Stretching zero-point energy of (E)-1-chloro-1,3-butadiene

Consider the 9 bonds of (E)-1-chloro-1,3-butadiene (SMILES C=C/C=C/Cl), with the dihedral C–C–C–C near 180°, leaving out all other motion: 1 is C–Cl (1.736 Å, a = 1.73 Å⁻¹); 2 is C–C (1.343 Å, a = 1.86 Å⁻¹); 3 is C–C (1.456 Å, a = 1.82 Å⁻¹); 4 is C–C (1.344 Å, a = 1.84 Å⁻¹); 5 is C–H (1.093 Å, a = 1.92 Å⁻¹); 6 is C–H (1.095 Å, a = 1.91 Å⁻¹); 7 is C–H (1.097 Å, a = 1.93 Å⁻¹); 8 is C–H (1.095 Å, a = 1.92 Å⁻¹); 9 is C–H (1.093 Å, a = 1.91 Å⁻¹). With Δrᵢ a bond's extension and aᵢ its Morse parameter, let xᵢ = aᵢΔrᵢ ∈ ℝ, pᵢ = −i∂/∂xᵢ and yᵢ = 1 − exp(−xᵢ). Wilson's kinetic matrix and B3LYP/def2-SVP force constants, rounded and without couplings under 0.4%, give symmetric matrices g and f. In cm⁻¹, H = p·gp + y·fy, with

p·gp = 5.65p₁² + 9.72p₂² + 9.31p₃² + 9.51p₄² + 66.8(p₅² + p₈²) + 66.1(p₆² + p₉²) + 67.5p₇² − 5p₁p₂ − 3.7p₁p₅ − 5.2(p₂p₃ + p₄p₈ + p₄p₉) − 5.5p₂p₅ − 4.9(p₂p₆ + p₄p₇) − 5.3p₃p₄ − 4.6p₃p₆ − 4.4p₃p₇ − 4.7p₈p₉,
y·fy = 32500y₁² + 68200y₂² + 42000y₃² + 70700y₄² + 38400y₅² + 38100y₆² + 36800y₇² + 38000y₈² + 39000y₉² + 6700y₁y₂ − 590y₁y₃ + 720(y₁y₄ + y₂y₅) + 1200(y₁y₅ + y₄y₇) + 7200y₂y₃ − 2500y₂y₄ + 770y₂y₆ + 7600y₃y₄ + 840y₃y₆ + 980y₃y₇ + 1000y₄y₈ + 760y₄y₉.

Bound its lowest eigenvalue E. All claims are about this model, not about experiment.

Bounds, including any figure marked "at least", are rounded outwards (lower ones down, upper ones up); within lower bounds, ε and d·η/2 are rounded up, and the bonds' energies down. The percentages below come from the printed numbers.

Uncoupled, each bond would be a Morse oscillator with energy √(gᵢᵢfᵢᵢ) − gᵢᵢ/4, in all 427.102 + 811.759 + 622.988 + 817.596 + 1584.899 + 1570.425 + 1559.196 + 1576.536 + 1589.059 = 10559.560. Since |2gᵢⱼpᵢpⱼ| ≤ ε(gᵢᵢpᵢ² + gⱼⱼpⱼ²) for ε = |gᵢⱼ|/√(gᵢᵢgⱼⱼ), and likewise for f, paying for the cross terms leaves the shares (0.566, 0.183, 0.263, 0.413, 0.796, 0.81, 0.815, 0.86, 0.86) of the gᵢᵢ and (0.895, 0.825, 0.83, 0.873, 0.975, 0.981, 0.975, 0.99, 0.992) of the fᵢᵢ. So E ≥ 304.19 + 315.91 + 291.54 + 491.37 + 1397.66 + 1401.23 + 1391.18 + 1455.73 + 1468.77 = 8517.58, and with one quantum in bond 3 the next level is at least 9097.

Completing a square with any vector field F(x) gives p·gp ≥ div F − F·g⁻¹F. Take F = N(y − η) for a matrix N with diagonal d, so that div F = Σdᵢ(1 − yᵢ), and put η = f⁻¹d/2. What remains is a quadratic form, and

E ≥ tr N − d·η/2 whenever f − Nᵀg⁻¹N ⪰ 0.

For N = diag(276.2, 465.7, 334.1, 526.2, 1471.4, 1447.1, 1447.9, 1491.4, 1501.9) that matrix has the pivots 16700, 37900, 26500, 36300, 3420, 3320, 2980, 2940, 6.59, and E ≥ 8961.9 − 73.47. The choice N = √(gf) makes the matrix vanish. Its trace is half the sum of the harmonic frequencies 775.3, 1094.0, 1627.9, 1660.1, 3146.3, 3158.8, 3178.2, 3208.6, 3256.4, which before their rounding is at least 10552.84. It has d = (409.39, 790.90, 595.04, 802.70, 1599.76, 1585.05, 1574.14, 1591.74, 1604.13) and η = (0.00539, 0.00509, 0.00578, 0.00499, 0.0207, 0.0207, 0.0212, 0.0209, 0.0205), whose unrounded values give d·η/2 ≤ 89.58.

From above, take the product of exp(−bᵢ(1 − mᵢ)xᵢ + bᵢyᵢ), with b = (75.84, 83.76, 67.17, 86.22, 23.98, 24.01, 23.35, 23.85, 24.29) and means ⟨y⟩ = m = (0.00567, 0.00523, 0.00612, 0.0051, 0.0207, 0.0207, 0.0212, 0.0209, 0.0205). Its energy is 5235.71 (kinetic) + 5235.40 (variances) + 90.08 (m·fm). Ritz's method multiplies it by polynomials in y. Each distance below is to the best opposite bound, 10463.26 or 10463.59, relative to the anharmonic correction 89.58.

method | bound | distance | time
N diagonal | ≥ 8888.43 | 1760% | 40 ms
N on bonds that meet (33 entries) | ≥ 10397.5 | 74% | 80 ms
N full (81 entries) | ≥ 10463.26 | 0.37% | 50 ms
degree 0 (1 function) | ≤ 10561.2 | 109% | 50 ms
degree 2 (55 functions) | ≤ 10469.9 | 7.4% | 70 ms
degree 4 (715 functions) | ≤ 10463.97 | 0.79% | 100 ms
degree 6 (5005 functions) | ≤ 10463.59 | 0.37% | 600 ms

Temple's inequality cannot start, since 9097 is 1370 below the trial energy. So 10463.26 ≤ E ≤ 10463.59 for (E)-1-chloro-1,3-butadiene, and the uncoupled value is too high by at least 95.

Forcing some entries of N to zero, and maximizing its trace again, shows what the 5 kinds of pair with the largest |NᵢⱼNⱼᵢ| are worth; the loss is the fall in the lower bound. Couplings are relative to the geometric mean of the diagonal, and the correlation of the y's is the Ritz state's.

pairs | bonds | in g | in f | correlation | loss
(3,4) | C–C, C–C | −0.282 | 0.070 | −0.183 | 150
(2,3) | C–C, C–C | −0.273 | 0.067 | −0.179 | 140
(1,2) | C–Cl, C–C | −0.337 | 0.071 | −0.205 | 160
(2,5) | C–C, C–H | −0.108 | 0.007 | −0.055 | 95
(4,9) | C–C, C–H | −0.104 | 0.007 | −0.054 | 97

For other masses, recalculate the full N, and the Ritz value at degree 6 with b and m adapted to the new g. A deuteron on bond 5 makes g₅₅ = 35.99 and 10040.05 ≤ E ≤ 10040.40. A deuteron on bond 6 makes g₆₆ = 35.61 and 10044.18 ≤ E ≤ 10044.52. A deuteron on bond 7 makes g₇₇ = 36.37 and 10047.62 ≤ E ≤ 10047.96. A deuteron on bond 8 makes g₈₈ = 35.99 and 10044.58 ≤ E ≤ 10044.91. A deuteron on bond 9 makes g₉₉ = 35.61 and 10041.17 ≤ E ≤ 10041.50. In this model deuterium therefore prefers bond 5 (C–H), by at least 0.77 cm⁻¹.

Gaps and ratios use the printed bounds unless stated. Intermediate decimals and uncertified values are each rounded from full precision. The final lower bound is that of the full N, kept to eight decimals.